Temple's bound by hand for the lowest S level of charges −1, −1, +2 with masses 3, 1, ∞

Particles 1, 2 and 3 have charges −1, −1, +2 and masses 3, 1, ∞, and move in continuous space. With ħ = 1,
H = p₁²/6 + p₂²/2 − 2/r₁ − 2/r₂ + 1/r₁₂,
where r₁ and r₂ are measured from particle 3.
The S sector has L = 0 and even parity. Its continuum starts at E∞ = −6, the 1s energy of the pair (1, 3). Enclose its lowest level E₁ with a single exponential, relative to the binding energy B = E∞ − E₁.

Bounds are rounded outwards (lower ones down, upper ones up). Gaps and the final percentages come from the printed numbers.

The next level. Removing the positive term 1/r₁₂ lowers the first levels to −8 (1s1s), −6.5 (1s2s), −56/9 (1s3s) and −6.125 (1s4s). On 1s1s, 1s2s and 1s3s, r₁₂ has the matrix D ≈ [0.8008, −0.2694, −0.1167; −0.2694, 3.013, −0.9219; −0.1167, −0.9219, 6.756], and by Cauchy–Schwarz 1/r₁₂ is at least the operator that is D⁻¹ on them and 0 elsewhere (Bazley's projection). Adding D⁻¹ to their energies gives [−6.7023, 0.1282, 0.0399; 0.1282, −6.1410, 0.0512; 0.0399, 0.0512, −6.0665], with eigenvalues −6.7314, −6.1524 and −6.0261. 1s4s and the higher states stay put, so, rounding down, E₂ ≥ −6.153. With no level in between, (H − E₁)(H + 6.153) ≥ 0, which is Temple's E₁ ≥ ⟨H⟩ − σ²/(−6.153 − ⟨H⟩) for a state with ⟨H⟩ < −6.153 and variance σ².

An uncorrelated function. Take φ = exp(−6r₁ − 0.3r₂), with θᵢ the angle at particle i:
Hφ/φ = −6.045 − 1.7/r₂ + 1/r₁₂.
Here ⟨1/r₂⟩ = 0.3 and ⟨1/r₁₂⟩ = 922/3087, so ⟨H⟩ ≈ −6.045000 − 0.510000 + 0.298672 = −6.256328, which rounds up to −6.2563. Also ⟨1/r₁₂²⟩ = 3208/17689 − (12800/7057911) ln(20) ≈ 0.1759, ⟨1/r₂²⟩ = 0.18 and ⟨1/(r₂r₁₂)⟩ = 41/245. The covariances of 1/r₂ and 1/r₁₂ are
[0.09000, 0.07775; 0.07775, 0.08670].
Weighted by the coefficients in Hφ/φ, the diagonal gives 0.26010 + 0.08670 and the cross terms −0.26435, so σ² ≈ 0.0825. Subtracting 0.0825/0.1033 gives −7.055 ≤ E₁ ≤ −6.2563.

For scale, a separate calculation with 126 Hylleraas terms gives −6.56176 ≤ E₁ ≤ −6.56145, whose upper end gives B ≈ 0.561. These are several choices of exp(−αr₁ − βr₂ + γr₁₂), some tuned on a coarse grid:
choice | α, β, γ | E₁ ≤ | σ² | E₁ ≥ | gap/B
hydrogenic | 6, 2, 0 | −6.2187 | 2.515 | −44.5 | 68
tuned for ⟨H⟩ at γ = 0 | 6, 1.1, 0 | −6.5437 | 0.6273 | −8.150 | 2.9
tuned for Temple at γ = 0 | 6, 0.3, 0 | −6.2563 | 0.0825 | −7.055 | 1.4
tuned for ⟨H⟩ | 6, 1.4, 0.25 | −6.552 | 0.309 | −7.327 | 1.4
tuned for Temple | 6, 0.3, 0 | −6.2563 | 0.0825 | −7.055 | 1.4
exact cusps | 6, 2, 0.75 | −6.4862 | 0.667 | −8.489 | 3.6

One more term, ψ = (1 + t f) exp(−6r₁ − 0.3r₂), with t chosen for the lower bound:
f | t | E₁ ≤ | σ² | E₁ ≥ | gap/B
(r₁₂ − r₂) | 0.033 | −6.2565 | 0.0809 | −7.039 | 1.4
The table leaves out f = r₁₂, r₁₂², r₁r₂ cos θ₃, (r₁ − r₂)², r₁r₂, r₁, r₂ and r₂², each of which removes under 3% of the lower bound's error. For f = (r₁₂ − r₂), in Lehmann's form, E₁ ≥ −6.153 + ‖(H + 6.153)ψ‖²/⟨ψ|H + 6.153|ψ⟩ ≈ −6.153 − (0.09316 − 0.09034t + 1.384t²)/(0.1033 + 0.01368t − 0.1681t²), which at t = 0.033 is at least −7.039.

Measured from −6.56145, that function's upper bound is 54% of B higher and its lower bound 85% lower, against 260% without repulsion. Bazley's small matrix itself gives E₁ ≥ −6.732, which is 30% lower, and so beats every Temple bound from these one- and two-term functions.